Entropy of a five-state model with exclusions on the square lattice

Each site of the infinite square lattice is in one of the states a, b, c, d, e. Nearest neighbours must form one of the pairs aa, ab, ac, bc, bd, be, dd, in either order. All allowed configurations have weight 1. Bound κ = lim Z^(1/N), where Z sums these weights on a rectangle of N sites with free boundaries. The entropy per site is ln κ.

Bounds are rounded outwards (lower ones down, upper ones up), and the gaps between them come from the printed numbers.

Let λₙ and μₙ be the growth factors of Z per row on an open strip and on a cylinder, with rows of n sites. Building Z column by column instead uses a matrix S that is symmetric, because the weights are mirror symmetric. Rayleigh's principle for S, with half of a strip as trial vector, gives κ^(n−m) ≥ λₙ/λₘ for odd m < n, and tr Sⁿ gives κⁿ ≤ μₙ for even n (Calkin–Wilf).

Each growth factor is the top eigenvalue of a transfer matrix T. Rows equivalent under spatial symmetry form one class. Entry (i, j) sums the weights of all rows of class j that can follow one of class i. Rows that are forbidden, or that nothing can follow, are left out.

Strip of 1, on a, b, c, d, e: T = [1 1 1 0 0; 1 0 1 1 1; 1 1 0 0 0; 0 1 0 1 0; 0 1 0 0 0] maps (19, 19, 14, 11, 7) to (52, 51, 38, 30, 19), so 51/19 ≤ λ₁ ≤ 52/19. Numerically, λ₁ ≈ 2.7134.
Strip of 2, on aa, ab, ac, bc, bd, be, dd: T = [1 2 2 2 0 0 0; 1 1 2 1 1 1 0; 1 2 1 1 0 0 0; 1 1 1 1 1 1 0; 0 1 0 1 1 1 1; 0 1 0 1 1 1 0; 0 0 0 0 2 0 1] maps (30, 26, 22, 22, 14, 13, 6) to (170, 149, 126, 127, 81, 75, 34), so 170/30 ≤ λ₂ ≤ 81/14. Numerically, λ₂ ≈ 5.7335. Closing it changes nothing, so μ₂ = λ₂.
Cylinder of 3, on aaa, aab, aac, abc, bdd, ddd: T = [1 3 3 6 0 0; 1 2 3 4 0 0; 1 3 2 4 0 0; 1 2 2 3 0 0; 0 0 0 0 2 1; 0 0 0 0 3 1] has the characteristic factor x³ − 9x² − 5x + 1, so μ₃ ≈ 9.5145.

Each eigenvalue lies between a Rayleigh quotient and the largest ratio (Tv)ᵢ/vᵢ of a positive vector (Collatz–Wielandt), and what follows uses those enclosures unrounded, or the exact values. The table takes the best m, and gives the least gap so far in ln κ over the entropy, Δ ≈ 0.786 per site. The time at n = 5 includes finding μ₅.
n | m | κ ≥ | κ ≤ | gap/Δ | time
2 | 1 | 2.1130 | 2.3945 | 16% | <0.01 s
3 | 1 | 2.1454 | – | 14% | <0.01 s
4 | 3 | 2.1879 | 2.2255 | 2.2% | 0.02 s
5 | 3 | 2.1892 | – | 2.1% | 0.07 s
6 | 5 | 2.1914 | 2.2032 | 0.68% | 0.5 s
7 | 5 | 2.1915 | – | 0.68% | 0.8 s
8 | 7 | 2.1919 | 2.1969 | 0.29% | 17 s

Parity matters here: μ₃^(1/3) = 2.119 is below κ. The trial vector may also weight the states a, b, c, d, e along each side of the strip: (6, 5, 5, 3, 3) lifts √(λ₃/λ₁) from 2.1454 to 2.1864, and (3, 3, 3, 1, 3) lifts √(λ₅/λ₃) from 2.1892 to 2.1917.

Altogether 0.7847 ≤ ln κ ≤ 0.7871. With activities exp(∓0.2) for state a, μ₈ gives κ ≤ 2.0396 and κ ≤ 2.4440. By convexity, with κ ≥ 2.1919, its share ρ of the sites obeys 0.36 ≤ ρ ≤ 0.55.